The one-dimensional soft-Coulomb model of He₂²⁺

Two electrons on a continuous line repel by w(r) = 1/√(r² + 0.5625), in atomic units. Fixed nuclei of charges 2 and 2 at x = −1 and 1 attract each with v(x) = −2/√((x + 1)² + 0.5625) − 2/√((x − 1)² + 0.5625). E is the lowest singlet, and E′ the lowest triplet. Nuclear repulsion is not included.

Bounds, including those on v, orbital energies and Onsager's cost, are rounded outwards (lower ones down, upper ones up). Tabulated gaps and the percentage recovered come from the printed numbers.

Cutting the line at ±6 with Neumann conditions can only lower E, and v ≥ −0.680 outside. With one or two electrons out there, their repulsion dropped and the rest bounded as below, the energy is at least −3.159 − 0.680 = −3.839 or −2 × 0.680 = −1.360. So a lower bound for |x| < 6 holds on the whole line, up to −3.839.

At the nuclei, v(1) = −2/√4.5625 − 8/3 = −3.603. Inside the cuts, orbitals 1 to 5 have energies of at least −3.159, −2.536, −1.639, −1.142, −0.849. Dropping w gives E ≥ −2 × 3.159 = −6.318.

Onsager: w is positive definite, so the two electrons with countercharges 0.9 and 0.9 at −1 and 1 have energy ≥ 0, self-terms included. In place of their repulsion, v becomes −1.1/√((x + 1)² + 0.5625) − 1.1/√((x − 1)² + 0.5625), at a cost of ½(2 + 0.9² + 0.9²)w(0) + 0.81w(2) ≤ 2.793. The new levels inside the cuts give E ≥ −2 × 1.671 − 2.793 = −6.135, recovering 23% of w's effect (about 0.813).

A preliminary trial state gives E ≤ −5.5. Bazley's inequality w ≥ P[P(w + c)⁻¹P]⁻¹P − c holds for any projection P and shift c > 0. If P keeps the orbital products with energy under the cutoff −5.5 + c, all others stay at or above −5.5, and a finite matrix gives the bound. For the orbitals (1,1) alone, ⟨w⟩ ≈ 0.877 would become 1/0.9190 − 0.3 ≈ 0.788 at c = 0.3. The cutoff −5.2 keeps (1,1) and (1,2), where 1/(w + 0.3) ≈ [[0.919, 0], [0, 0.848]]. From unrounded entries and orbital energies, H becomes [[−5.528, 0], [0, −4.814]], which gives −5.528. The best trial state's main configurations in the first eight orbitals have these uncertified weights.
orbitals | energy | in that matrix's lowest state | in the best trial state (hard-wall orbitals)
(1,1) | −2 × 3.159 = −6.318 | 1.0000 | 0.9476
(2,2) | −2 × 2.536 = −5.072 | left out | 0.0349
(1,3) | −3.159 − 1.639 = −4.798 | left out | 0.0162
(3,3) | −2 × 1.639 = −3.278 | left out | 0.0003
(2,4) | −2.536 − 1.142 = −3.678 | left out | 0.0003
(1,5) | −3.159 − 0.849 = −4.008 | left out | 0.0003
all others | – | under 0.0005 | 0.0004

Rayleigh–Ritz with walls at ±6 gives upper bounds, and gaps are relative to w's effect, 0.813.
c | cutoff | Neumann states | lower | upper | gap | time
0.3 | −5.2 | 2 | −5.528 | −5.439 | 11% | 20 ms
1.5 | −4 | 7 | −5.5072 | −5.5017 | 0.68% | 20 ms
3 | −2.5 | 18 | −5.5057 | −5.5043 | 0.17% | 30 ms
5 | −0.5 | 44 | −5.50542 | −5.50512 | 0.037% | 30 ms
10 | 4.5 | 107 | −5.505332 | −5.505291 | 0.0050% | 40 ms
30 | 24.5 | 349 | −5.5053232 | −5.5053210 | 0.00027% | 0.15 s
Neumann cuts at ±2 give −5.752 inside and −5.498 outside, and walls there give −5.238. Neumann cuts at ±4 give −5.506 inside and −4.202 outside, and walls there give −5.504. Altogether −5.5053232 ≤ E ≤ −5.5053210. Even without w, the enclosures of the orbital energies would leave a gap of 8.1×10⁻⁷.

The same method encloses the other state.
state | bound without w (inside the cuts) | main orbitals and weight | lower | upper | minus E
lowest triplet | −5.695 | (1,2), 99% | −5.1682681 | −5.1682620 | [0.3370529, 0.3370612]

Moving the two nuclei gives:
distance | nuclear repulsion | that plus E | E′ − E
1 | 4w(1) = 3.2000 | [−3.37975, −3.37974] | [0.95510, 0.95513]
1.5 | 4w(1.5) = 2.3851 | [−3.62742, −3.62741] | [0.61666, 0.61669]
2 | 4w(2) = 1.87265836 | [−3.6326649, −3.6326626] | [0.3370529, 0.3370612]
2.5 | 4w(2.5) = 1.5325 | [−3.58421, −3.58420] | [0.15106, 0.15109]
3.5 | 4w(3.5) = 1.1175 | [−3.56114, −3.56113] | [0.01589, 0.01592]
So along this path the total has a local minimum between 1.5 and 2.5.